Choosing moments to bound the energy of a C₁₂H₈ hydrocarbon with one square and two pentagons in the Pariser–Parr–Pople model

The molecule is C₁₂H₈, with the SMILES C=C1C=C2C(=C1)C1=CC(=C)C=C21. Its 12 carbons, numbered in that order, have one π orbital each, and the 14 bonds are 1–2–3–4–5–6, 7–8–9–10, 11–12, 2–6, 4–12, 5–7, 7–12 and 9–11. The Hamiltonian is H = −Σ tᵢⱼhᵢⱼ + U Σ nᵢ↑nᵢ↓ + Σ Vᵢⱼ(nᵢ − 1)(nⱼ − 1), where hᵢⱼ = Σσ (c†ᵢσ cⱼσ + h.c.) hops along a bond. The hopping tᵢⱼ is 2.6 eV on 1–2, 3–4, 5–6, 7–8, 9–10 and 11–12, and 2.2 eV on the other bonds, with U = 11.26 eV. The geometry is idealized as flat, with bonds of 1.4 Å, regular rings and radial bonds from the rings. The last sum has each pair of atoms once. At r Å apart, Vᵢⱼ is Ohno's form U/√(1 + (Ur/14.4)²) rounded to 0.01 eV, which at the shortest distances gives 7.59 eV at 1.40 Å, 6.11 eV at 1.98 Å and 5.54 eV at 2.265 Å.

E₀ is the lowest energy of this finite lattice model with 12 π electrons. Which of 10 families of constraints raise a lower bound on it most cheaply?

Bounds are rounded outwards (lower ones down, upper ones up). Unless stated otherwise, gaps and percentages come from the printed numbers.

The Hückel levels are −6.052, −4.585, −3.204, −2.600, −1.474, −1.206, 0.547, 1.474, 2.600, 4.309, 4.585 and 5.606 eV, so 12 free electrons close a shell below a gap of 1.753 eV, at a total of −38.24 eV. With the interaction, the best determinant found gives E₀ ≤ −25.671 eV, and a Lanczos vector of spin 0 over 853,776 determinants gives E₀ ≤ −27.618 eV. Their difference, 1.947 eV, serves as the correlation energy.

A ground state makes the matrix ⟨A†B⟩ positive semidefinite for A, B in any list of operators, and has ⟨A†(Σnᵢ − 12)⟩ = 0, so the least ⟨H⟩ under these conditions is a lower bound. The first list has 1, cᵢσ, nᵢ, nᵢ↑nᵢ↓, cᵢ↑cᵢ↓, the spins Sᵢ and their adjoints. Averaging over spin rotations and the four permutations of the atoms that preserve H leaves 154 unknown moments, and the bound is −37.926 eV. No state has the optimal moments found. They make atom 2 empty, single and double with probabilities p₀ = 0.000, p₁ = 1.000 and p₂ = 0.000, for which Cauchy–Schwarz limits √(⟨h₁₂⟩² + ⟨h₂₃⟩² + ⟨h₂₆⟩²) to √(8p₁)(√p₀ + √p₂) = 0.00, yet they have √(1.683² + 0.739² + 0.739²) = 1.98.

At atom 2 the equations of motion are
  [c₂↑, H] = −2.6c₁↑ − 2.2c₃↑ − 2.2c₆↑ + 11.26n₂↓c₂↑ + φc₂↑,
  [n₂↓c₂↑, H] = 11.26n₂↓c₂↑ + φn₂↓c₂↑ − 2.6(n₂↓c₁↑ − S⁻₂c₁↓ + c†₁↓c₂↑c₂↓) − 2.2(n₂↓c₃↑ − S⁻₂c₃↓ + c†₃↓c₂↑c₂↓) − 2.2(n₂↓c₆↑ − S⁻₂c₆↓ + c†₆↓c₂↑c₂↓),
where φ = 7.59(n₁ − 1) + 7.59(n₃ − 1) + 7.59(n₆ − 1) + 5.54(n₄ − 1) + … is the potential of the other atoms.
They suggest some of these 10 candidates, each taken together with adjoints, spin-rotated images and i ↔ j:
- Hubbard operators: nᵢ↓cᵢ↑ on the 12 atoms
- bond hops: c†ᵢσ cⱼσ′ on the 14 bonds
- spin-dressed electrons: Sᶻᵢcⱼ↑ + S⁻ᵢcⱼ↓ on the 14 bonds
- charge-dressed electrons: nᵢcⱼ↑ on the 14 bonds
- spin-3/2 operators: S⁺ᵢcⱼ↓ on the 14 bonds
- distant spin dressings: Sᶻᵢcₖ↑ + S⁻ᵢcₖ↓ on the 20 pairs i, k two bonds apart
- distant charge dressings: nᵢcₖ↑ on the 20 pairs i, k two bonds apart
- two-site density matrices: ρ ⪰ 0 on the 14 bonds
- three-site density matrices: ρ ⪰ 0 on the 22 connected triples
- stationarity conditions: ⟨[H, A†B]⟩ = 0, true of any eigenstate, for A and B of the form cᵢ↑ or nᵢ↓cᵢ↑

Each round tries every candidate left. The table gives the share of the remaining gap that it closes, and in brackets the moments that it adds. Of those that close at least 2% and a third of the round's largest share, the best per added moment is kept. A row ends when its family is kept. We stop after six rounds. Figures for sets whose bounds aren't printed use unrounded values.

candidate | round 1 | round 2 | round 3 | round 4 | round 5 | round 6
Hubbard operators | 55% (58) | 40% (45)
bond hops | 69% (226) | 58% (218) | 47% (218)
spin-dressed electrons | 0% (181) | 30% (168) | 13% (240) | 26% (223) | 38% (367)
charge-dressed electrons | 42% (180) | 21% (167) | 43% (239) | 30% (222)
spin-3/2 operators | 0% (128) | 0.3% (118) | 0% (118) | 0% (101) | 0% (95) | 0.1% (76)
distant spin dressings | 0% (308) | 1% (308) | 8% (383) | 15% (358) | 20% (588) | 16% (750)
distant charge dressings | 7% (303) | 6% (303) | 24% (378) | 14% (353) | 32% (494) | 29% (692)
two-site density matrices | 27% (13)
three-site density matrices | 48% (411) | 28% (398) | 16% (382) | 11% (331) | 6% (286) | 11% (236)
stationarity conditions | 0% (64) | 0% (64) | 0% (64) | 0.1% (61) | 0% (61) | <0.1% (61)

round | added | moments | largest block | seconds for the kept set | E₀ ≥ | gap/correlation energy
1 | two-site density matrices | 167 | 8 | 0.3 | −35.132 | 386%
2 | Hubbard operators | 212 | 8 | 0.2 | −32.132 | 232%
3 | bond hops | 430 | 16 | 0.7 | −29.999 | 122%
4 | charge-dressed electrons | 652 | 16 | 1.1 | −29.293 | 86%
5 | spin-dressed electrons | 1019 | 24 | 3.8 | −28.653 | 53%
6 | three-site density matrices | 1255 | 24 | 5.7 | −28.537 | 47%

The spin-dressed electrons work together with the two-site density matrices: they raise the bound by under 0.001 eV in round 1, but by 2.260 eV in round 2. Leaving one family out of the final set multiplies its gap by 1.00 (two-site density matrices), 1.39 (Hubbard operators), 2.0 (bond hops), 1.54 (charge-dressed electrons), 1.71 (spin-dressed electrons) and 1.13 (three-site density matrices).

Here are some uncertified moments of the optima found, beside the symmetry-averaged trial state's. Spin correlations are left out where the energy needn't fix them yet.

moment | round 1 | round 2 | round 6 | trial state
⟨n₁⟩ | 0.968 | 0.956 | 0.954 | 0.940
⟨n₂⟩ | 1.016 | 0.990 | 0.984 | 0.981
⟨n₃⟩ | 1.013 | 1.029 | 1.034 | 1.043
⟨n₄⟩ | 0.995 | 0.998 | 0.996 | 0.996
⟨n₁↑n₁↓⟩ | 0.063 | 0.106 | 0.121 | 0.131
⟨n₂↑n₂↓⟩ | 0.094 | 0.196 | 0.191 | 0.187
⟨n₃↑n₃↓⟩ | 0.083 | 0.185 | 0.193 | 0.207
⟨n₄↑n₄↓⟩ | 0.077 | 0.200 | 0.193 | 0.193
⟨h₁₂⟩ | 1.444 | 1.493 | 1.528 | 1.655
⟨h₂₃⟩ | 0.941 | 0.846 | 0.765 | 0.647
⟨h₃₄⟩ | 1.431 | 1.468 | 1.500 | 1.618
⟨h₄₅⟩ | 0.613 | 0.680 | 0.652 | 0.582
⟨h₄,₁₂⟩ | 0.943 | 0.802 | 0.714 | 0.583
⟨S₁·S₂⟩ | – | – | −0.351 | −0.392
⟨S₂·S₃⟩ | – | – | −0.092 | −0.058
⟨S₃·S₄⟩ | – | – | −0.331 | −0.360
⟨S₄·S₅⟩ | – | – | −0.063 | −0.043
⟨S₄·S₁₂⟩ | – | – | −0.078 | −0.053

With the multipliers checked in interval arithmetic, the families kept give −28.537 ≤ E₀ ≤ −27.618 eV.